Weighted clusters for the spin-1/2 Heisenberg model on the stacked ruby lattice, J = (1, 1, 1)

Spins 1/2 sit on the infinite stacked ruby lattice (identical layers directly above each other). Its 3D cell has six sites (A1 to A6), and A4(0,1,0) is A4 shifted by (0,1,0) cells. Each cell's 18 bonds form three symmetry classes:
class 1, J₁ = 1: A1–A3, A1–A6, A2–A4, A2–A5, A3–A6, A4–A5 (in a layer, making triangles)
class 2, J₂ = 1: A1–A2, A1–A4(0,1,0), A2–A3(−1,0,0), A3–A5(0,1,0), A4–A6(−1,0,0), A5–A6 (in a layer, making hexagons)
class 3, J₃ = 1: A1–A1(0,0,1), A2–A2(0,0,1), A3–A3(0,0,1), A4–A4(0,0,1), A5–A5(0,0,1), A6–A6(0,0,1) (between layers, making chains)
H = Σ J Sᵢ·Sⱼ counts each bond once, with ħ = 1. Bound the ground-state energy per site, e.

Bounds are rounded outwards (lower ones down, upper ones up), and a tiny safety margin can shift even round values. Unless stated otherwise, gaps and percentages come from the printed numbers.

Let c₁, c₂, c₃ be the means of ⟨S·S⟩ over each class. Then e = c₁ + c₂ + c₃. Adding angular momenta shows 2c₁ + 2c₂ + 2c₃ ≥ −2 on a six-arm star (A1, A2, A3, A6, A1(0,0,1), A1(0,0,−1), A4(0,1,0)). Multiplying by 0.5 gives e ≥ −1.0000.

Any state bounds e from above. These repeat a unit along the given cell vectors, perhaps with commuting or disjoint gates on top, so that interval arithmetic can evaluate them on the infinite lattice.
optimized unit | repeated by | e ≤
24 unentangled spins | (1,0,1) (1,−2,0) (0,0,2) | −0.6108
24 spins with 72 commuting gates exp(−iθSᶻSᶻ), one a bond, in local axes | (1,0,1) (1,−2,0) (0,0,2) | −0.7478
one 16-site and one 8-site cluster | (1,0,1) (1,−2,0) (0,0,2) | −0.6977
one 16-site and one 8-site cluster joined by five 4-site and two 2-site gates | (1,0,1) (1,−2,0) (0,0,2) | −0.7409

For Anderson's cluster bound, spread one cell's total couplings, 6 for c₁, 6 for c₂ and 6 for c₃, over the matching terms in a cluster, to make an operator W. Averaged over its symmetry copies, ⟨W⟩ = 6e in the ground state, so e ≥ λ/6 for its lowest eigenvalue λ. The weights can be tuned, and other terms added with weights that cancel over equivalent places, since neither changes that average. These are six of 49 clusters tried with tuned weights, each the best trade-off of bound and simplicity in its size range, except IV, picked as a weaker contrast:
I, A1 with its six neighbours: A1, A3, A6, A1(0,0,1), A1(0,0,−1), A2, A4(0,1,0)
II, A1 with its six neighbours and two further sites: A1, A3, A6, A1(0,0,1), A1(0,0,−1), A2, A4(0,1,0), A3(−1,0,0), A6(−1,1,0)
III, A1 with its six neighbours and four further sites: A1, A3, A6, A1(0,0,1), A1(0,0,−1), A2, A4(0,1,0), A2(0,0,1), A2(0,0,−1), A4(0,1,1), A4(0,1,−1)
IV, a square with eight of its 16 neighbours: A1, A2, A2(0,0,1), A1(0,0,1), A5, A6, A5(0,0,1), A6(0,0,1), A3, A4, A3(0,0,1), A4(0,0,1)
V, A1 with its six neighbours and six further sites: A1, A3, A6, A1(0,0,1), A1(0,0,−1), A2, A4(0,1,0), A1(0,0,2), A1(0,0,−2), A2(0,0,1), A2(0,0,−1), A4(0,1,1), A4(0,1,−1)
VI, A1 with its six neighbours and nine further sites: A1, A2, A4(0,1,0), A3(−1,0,0), A6(−1,1,0), A5(−1,1,0), A3, A6, A1(0,0,1), A1(0,0,−1), A5, A5(0,1,0), A2(0,0,1), A2(0,0,−1), A4(0,1,1), A4(0,1,−1)

The table has certified lower bounds on e, with the number of free weights in brackets. The gap is from a row's best bound to the best trial state's energy, relative to that energy's magnitude, 0.7478.
cluster | sites | bonds by class | equal weights | tuned weights | added pair terms | added four-site terms | gap | seconds
I | 7 | 3+2+2 | −1.0001 | −0.8921 (1) | none free | none free | 19% | <0.1
II | 9 | 3+4+2 | −1.1597 | −0.8920 (2) | −0.8919 (4) | −0.8919 (5) | 19% | 0.2
III | 11 | 3+6+6 | −1.0416 | −0.8905 (3) | −0.8862 (6) | −0.8859 (22) | 18% | 0.5
IV | 12 | 12+4+6 | −1.1610 | −1.0717 (2) | −1.0717 (3) | −1.0716 (12) | 43% | 0.7
V | 13 | 3+6+8 | −0.9994 | −0.8841 (4) | −0.8721 (10) | not run | 17% | 0.8
VI | 16 | 5+12+6 | −1.0026 | −0.8817 (7) | −0.8596 (26) | not run | 15% | 22
On VI, tuned weights close 47% of the gap from −1.0026 and added pair terms 8.7%. The 11 sites of III beat the 12 of IV by 0.1857.

Number the sites of V from 1 to 13. Each row's terms share its weight evenly.
for | terms | equal weight | mean in a ground state of that W | tuned weight
c₁ | 1–2, 1–3 | 4 | 0.000 | 4.78
c₁ | 2–3 | 2 | −0.750 | 1.22
c₂ | 1–6, 1–7 | 2 | −0.391 | 4.9
c₂ | 4–10, 4–12, 5–11, 5–13 | 4 | −0.404 | 1.1
c₃ | 1–4, 1–5 | 1.5 | −0.273 | 5.03
c₃ | 4–8, 5–9 | 1.5 | −0.342 | 0.54
c₃ | 6–10, 6–11, 7–12, 7–13 | 3 | −0.392 | 0.43
Equal weights let c₁ be −0.750 on 2–3 but 0.000 on the equivalent 1–2. Tuning gives these two terms the weights 1.2 and 2.4, and both means become −0.188 in a mixture of the tuned W's lowest states. For total Sᶻ = 1/2, 3/2, 5/2, 7/2, 9/2, W's lowest levels are −5.3066, −5.3066, −5.0671, −4.8410, −4.5196, and no other sector goes below the least of them. With these rounded weights, interval Cholesky factorization proves W ≥ −5.3067, so e ≥ −0.8845. The table's −0.8841 comes from a separate certificate, with the weights tuned to seven decimals.

That optimum still tells apart operators that the lattice makes equivalent. Added terms equalize the sets (a), (b) and (c) in turn, each the best of up to four tried, using five of the six further free weights.
set | added terms | mean just before its turn | weight
(a) | S·S on 1–10, 1–11, 1–12, 1–13 | 0.226 | −3.136
(a) | S·S on 4–6, 4–7, 5–6, 5–7 | 0.244 | 3.107
(a) | S·S on 8–10, 8–12, 9–11, 9–13 | 0.247 | 0.029
(b) | S·S on 1–8, 1–9 | 0.200 | −1.796
(b) | S·S on 4–5 | 0.228 | 0.96
(b) | S·S on 10–11, 12–13 | 0.243 | 0.836
(c) | S·S on 4–11, 4–13, 5–10, 5–12 | −0.224 | 0.424
(c) | S·S on 6–8, 6–9, 7–8, 7–9 | −0.251 | −0.424
The seven earlier weights are now 4.743, 1.257, 5.489, 0.511, 5.702, 0.126, 0.172. With this rounding, W ≥ −5.2338, so e ≥ −0.8723, a gain of 0.0122. With unrounded weights, the three steps bring 43%, 49% and 8% of the gain. The table's −0.8721 comes from a separate certificate, with all ten free weights tuned to seven decimals.

The best lower bound is the table's entry for VI with added pair terms, whose certificate isn't printed. So −0.8596 ≤ e ≤ −0.7478, which is 0.1370 to 0.2488 below the unentangled state's −0.6108. Diagonalizing 18 sites with periods (1,0,1) (1,−1,−1) (0,0,3) gives an uncertified −0.7223, which the upper bound rules out for the infinite lattice.
uncertified mean | optimum of cluster VI | best trial state | difference × coefficient in e
c₁ | −0.1833 | −0.1423 | 0.0410
c₂ | −0.3264 | −0.2971 | 0.0293
c₃ | −0.3499 | −0.3084 | 0.0415
The last column adds up to 0.1118, which is cluster VI's gap.

Retuning cluster V, without added terms, at other values of J₃ gives these bounds, beside its uncertified means:
J₃ | e ≥ | c₁ | c₂ | c₃
0.25 | −0.6711 | −0.19 | −0.43 | −0.19
0.5 | −0.7299 | −0.19 | −0.40 | −0.27
0.75 | −0.8027 | −0.19 | −0.38 | −0.31
1.25 | −0.9721 | −0.19 | −0.33 | −0.36
1.5 | −1.0653 | −0.18 | −0.31 | −0.38
2 | −1.2629 | −0.17 | −0.27 | −0.41
Used as a trial state at another J₃, the original ground state has energy e + (c₃)(J₃ − 1), which can't be below that row's bound. Since e ≤ −0.7478, J₃ = 2 gives c₃ ≥ (−1.2629 + 0.7478)/1 ≥ −0.516 and J₃ = 0.25 gives c₃ ≤ (−0.6711 + 0.7478)/(−0.75) ≤ −0.102.